Weighted clusters for the spin-1/2 Heisenberg model on the bond-decorated square-octagon lattice, J = (1, −0.3)

Spins 1/2 sit on the infinite square-octagon lattice with an extra site on every bond. Its 2D cell has ten sites (A1 to A4, B1 to B4, C1, C2), and C1(0,1) is C1 shifted by (0,1) cells. Each cell's twelve bonds form two symmetry classes:
class 1, J₁ = 1: A1–B1, A1–B2, A2–B1, A2–B3, A3–B3, A3–B4, A4–B2, A4–B4 (making octagons)
class 2, J₂ = −0.3: A1–C1, A2–C2, A3–C1(0,1), A4–C2(1,0) (making three-site paths)
H = Σ J Sᵢ·Sⱼ counts each bond once, with ħ = 1. Bound the ground-state energy per site, e.

Bounds are rounded outwards (lower ones down, upper ones up). Gaps and percentages come from the printed numbers.

Let c₁, c₂ be the means of ⟨S·S⟩ over each class. Then e = 0.8 c₁ − 0.12 c₂. Adding angular momenta shows −c₂ ≥ −1/4 on a bond and 2c₁ ≥ −1 on a two-arm star (A1, B1, B2). Multiplying by 0.12 and 0.4 and summing gives e ≥ −0.4300.

Any state bounds e from above. These repeat a unit along the given cell vectors, perhaps with commuting or disjoint gates on top, so that interval arithmetic can evaluate them on the infinite lattice.
optimized unit | repeated by | e ≤
ten unentangled spins | (1,0) (0,1) | −0.23 + 10⁻⁶
ten spins with 12 commuting gates exp(−iθSᶻSᶻ), one a bond, in local axes | (1,0) (0,1) | −0.3458
one 10-site cluster | (1,0) (0,1) | −0.3727
two 10-site clusters joined by two 4-site and two 3-site gates | (1,1) (1,−1) | −0.3738

For Anderson's cluster bound, spread one cell's total couplings, 8 for c₁ and −1.2 for c₂, over the matching terms in a cluster, to make an operator W. Averaged over its symmetry copies, ⟨W⟩ = 10e in the ground state, so e ≥ λ/10 for its lowest eigenvalue λ. The weights can be tuned, and other terms added with weights that cancel over equivalent places, since neither changes that average. These are six of 47 clusters tried with tuned weights, each the best trade-off of bound and simplicity in its size range, except IV, picked as a weaker contrast:
I, a class-1 bond with its three neighbours: A1, B1, B2, C1, A2
II, a class-1 bond with its three neighbours and three further sites: A1, B1, B2, C1, A2, B3, A4, A3
III, A1 with its three neighbours and seven further sites: A1, C1, B1, B2, A2, A4, B3, B4, A3, C2, C2(1,0)
IV, C1 with its two neighbours and eight further sites: C1, A1, A3(0,−1), B1, B2, B3(0,−1), B4(0,−1), A2, A4, A2(0,−1), A4(0,−1)
V, a class-1 octagon with its four neighbours: A1, B1, A2, B3, A3, B4, A4, B2, C1, C2, C1(0,1), C2(1,0)
VI, a class-1 octagon with its four neighbours and four further sites: A1, B1, A2, B3, A3, B4, A4, B2, C1, C2, C1(0,1), C2(1,0), A1(0,1), A2(1,0), A3(0,−1), A4(−1,0)

The table has certified lower bounds on e, with the number of free weights in brackets. The gap is from a row's best bound to the best trial state's energy, relative to that energy's magnitude, 0.3738.
cluster | sites | bonds by class | equal weights | tuned weights | added pair terms | added four-site terms | gap | seconds
I | 5 | 3+1 | −0.4391 | −0.4093 (2) | −0.4076 (3) | −0.4076 (4) | 9.0% | <0.1
II | 8 | 6+1 | −0.3988 | −0.3813 (5) | −0.3787 (17) | −0.3786 (117) | 1.3% | 0.3
III | 11 | 8+3 | −0.3755 | −0.3751 (4) | −0.3748 (18) | not run | 0.27% | 0.3
IV | 11 | 8+2 | −0.4061 | −0.3879 (1) | none free | none free | 3.8% | 0.1
V | 12 | 8+4 | −0.3744 | none free | none free | none free | 0.16% | <0.1
VI | 16 | 8+8 | −0.3827 | −0.3744 (1) | none free | not run | 0.16% | 11
The 8 sites of II beat the 11 of IV by 0.0093.

Number the sites of V from 1 to 12. Equal weights put 1 for c₁ on 1–2, 1–8, 2–3, 3–4, 4–5, 5–6, 6–7, 7–8; −0.3 for c₂ on 1–9, 3–10, 5–11, 7–12. For total Sᶻ = 0, 1, 2, 3, 4, W's lowest levels are −3.7432, −3.7432, −3.7432, −3.2351, −1.9688, and no other sector goes below the least of them. Interval Cholesky factorization proves W ≥ −3.7433, so e ≥ −0.3744.

So −0.3744 ≤ e ≤ −0.3738. Quantum Monte Carlo on 1000 sites at temperature 1/240 (after a run at 1/40 came out above the upper bound) gives an uncertified −0.3741 ± 0.0001.

Reusing cluster V, without added terms, at other values of J₂ gives these bounds, beside its uncertified means:
J₂ | e ≥ | c₁ | c₂
−0.9 | −0.4168 | −0.43 | 0.20
−0.7 | −0.4010 | −0.43 | 0.19
−0.5 | −0.3866 | −0.44 | 0.17
−0.1 | −0.3664 | −0.46 | 0.06
0.1 | −0.3666 | −0.45 | −0.07
0.5 | −0.3994 | −0.42 | −0.32
Used as a trial state at another J₂, the original ground state has energy e + (0.4 c₂)(J₂ + 0.3), which can't be below that row's bound. Since e ≤ −0.3738, J₂ = −0.1 gives c₂ ≥ (−0.3664 + 0.3738)/0.08 ≥ 0.092 and J₂ = −0.5 gives c₂ ≤ (−0.3866 + 0.3738)/(−0.08) ≤ 0.160.